Classical spins with Dzyaloshinskii–Moriya and single-ion terms on the square-octagon lattice, with J₁, D₁, J₂ and A

The infinite square-octagon lattice consists of the integer points (x, y) with exactly one coordinate divisible by 3, with metric R² = x² + y². Each site has a classical unit vector S in three dimensions, and each pair of class 1 has the energy J₁ S·S′ + D₁ n·(S×S′) and each pair of class 2 has the energy J₂ S·S′. For the separation (x, y) from S to S′, n is the shortest integer vector along (x, y, 0). Each site adds A S_z².

class | R² | example | pairs per site
1 | 1 | (1,0) to (2,0) | 1/2
2 | 2 | (1,0) to (0,1) | 1

Bound the ground-state energy per site, E₀, for (J₁, D₁, J₂, A) = (−1, −1, 3, 2), (−1, −3, 2, 2), (3, 1, 1, 1) and (1, 3, −2, −1).

Decimal bounds are rounded outwards (lower ones down, upper ones up). Gaps come from the printed bounds.

The Luttinger–Tisza method relaxes |S| = 1 on every site to ⟨|S|²⟩ = 1 on average. The energy is then a quadratic form in Fourier modes, so E₀ ≥ min λ(k), where λ is the lowest eigenvalue of Λ = ½ Σ M e^(ik·r), summed over the separations r from one sublattice to another, with M the matrix of a bond S·MS′ (and twice the single-ion matrix at r = 0). Here k·r = ux + vy, and the sublattices are those of (0,1), (1,0), (0,2) and (2,0). The nonzero upper entries are
Λ(1x,2x) = Λ(1y,2y) = Λ(1z,2z) = (1/2)J₂ e^(i(u−v))
Λ(1x,3x) = Λ(1y,3y) = Λ(1z,3z) = (1/2)J₁ e^(iv)
Λ(1x,3z) = −(1/2)D₁ e^(iv)
Λ(1x,4x) = Λ(1y,4y) = Λ(1z,4z) = Λ(2x,3x) = Λ(2y,3y) = Λ(2z,3z) = (1/2)J₂ e^(i(−u−v))
Λ(1z,1z) = Λ(2z,2z) = Λ(3z,3z) = Λ(4z,4z) = A
Λ(1z,3x) = (1/2)D₁ e^(iv)
Λ(2x,4x) = Λ(2y,4y) = Λ(2z,4z) = (1/2)J₁ e^(iu)
Λ(2y,4z) = (1/2)D₁ e^(iu)
Λ(2z,4y) = −(1/2)D₁ e^(iu)
Λ(3x,4x) = Λ(3y,4y) = Λ(3z,4z) = (1/2)J₂ e^(i(−u+v))

Symmetric points of the zone, with some exact eigenvalues, are:
k₁ = (0°, 0°): −J₁/2 (×2), and ten more
k₂ = (60°, 0°): −J₁/2, J₁/2, and ten more
k₃ = (60°, 60°): J₁/2 (×2), and ten more

For (−1, −1, 3, 2), the largest singular value of M is √2 in class 1 and 3 in class 2, and the single-ion term is at least 0, so term by term E₀ ≥ −(1/2)·√2 − 3 ≥ −3.71.
In floating point, λ = −3.5208, −3.0676, −2.5312 at the symmetric points. The least found is −3.5208, at k₁. A grid of N steps along each reciprocal period misses at most B(2π/N)²/8, where B sums bounds on Λ's second derivatives in those phases. With B = 8/9, the grids N = 8, 64, 8192 (refined only where needed, in interval arithmetic) each have the least λ = −3.52083, and so prove E₀ ≥ −3.590, −3.5220, −3.5209, in 0.3 s.
Nearly coplanar spins with periods (3,0), (0,3), pointing along [−1394,1429,−119] at (1,0); [1404,−1420,117] at (0,1); [−1394,1429,119] at (2,0); [1404,−1420,−117] at (0,2), have energies per site, coupling by coupling, of (−0.4965, −0.0418, −2.9895, 0.0070) and E ≤ −3.5208. So −3.5209 ≤ E₀ ≤ −3.5208. Relative to the size of the upper bound, the gaps were 5.4% (terms) and 0.0028% (Luttinger–Tisza, all from the grid and rounding).

For (−1, −3, 2, 2), the largest singular value of M is √10 in class 1 and 2 in class 2, and the single-ion term is at least 0, so term by term E₀ ≥ −(1/2)·√10 − 2 ≥ −3.59.
Here λ = −2.7268, −2.3610, −1.8624 at the symmetric points. The least found is −2.7277, at k = (6.9°, 6.9°). With B = 8/9, the grids N = 8, 64, 8192 have the least λ = −2.7268, −2.7277, −2.727696, and so prove E₀ ≥ −2.796, −2.7288, −2.7277, in 0.6 s.
Noncoplanar spins with periods (3,0), (0,3), pointing along [−1307,−1455,418] at (1,0); [1455,1307,418] at (0,1); [−1307,−1455,−418] at (2,0); [1455,1307,−418] at (0,2), have energies (−0.4563, −0.4561, −1.9017, 0.0874) and E ≤ −2.7267. So −2.7277 ≤ E₀ ≤ −2.7267. The gaps were 32% (terms) and 0.037% (Luttinger–Tisza).

For (3, 1, 1, 1), the largest singular value of M is √10 in class 1 and 1 in class 2, and the single-ion term is at least 0, so term by term E₀ ≥ −(1/2)·√10 − 1 ≥ −2.5812.
Here λ = −1.5811, −1.8554, −2.5252 at the symmetric points. The least found is −2.5252, at k₃. With B = 2/3, the grids N = 8, 64, 8192 each have the least λ = −2.52518, and so prove E₀ ≥ −2.577, −2.5260, −2.5252.
Noncoplanar spins, optimized in the 8-site cell with periods (3,3), (3,−3) (directions not listed), have energies (−1.48488, −0.05070, −0.99465, 0.00504) and E ≤ −2.5251. So −2.5252 ≤ E₀ ≤ −2.5251. The gaps were 2.2% (terms) and 0.0040% (Luttinger–Tisza, all from the grid and rounding).

For (1, 3, −2, −1), the largest singular value of M is √10 in class 1 and 2 in class 2, and the single-ion term is at least −1, so term by term E₀ ≥ −(1/2)·√10 − 2 − 1 ≥ −4.59.
Here λ = −3.3028, −3.6676, −4 at the symmetric points. The least found is −4.0051, at k = (49.6°, 49.6°). With B = 8/9, the grids N = 8, 64, 8192 have the least λ = −4.0024, −4.00504, −4.0051, and so prove E₀ ≥ −4.071, −4.0062, −4.0052, in 0.6 s. The eigenvector there is elliptical, with axis ratio 0.28 on the first sublattice.
Noncoplanar spins, optimized in the 8-site cell with periods (3,3), (3,−3) (directions not listed), have energies (−0.40009, −0.89962, −1.80019, −0.90009) and E ≤ −3.9999. So −4.0052 ≤ E₀ ≤ −3.9999. The gaps were 15% (terms) and 0.13% (Luttinger–Tisza).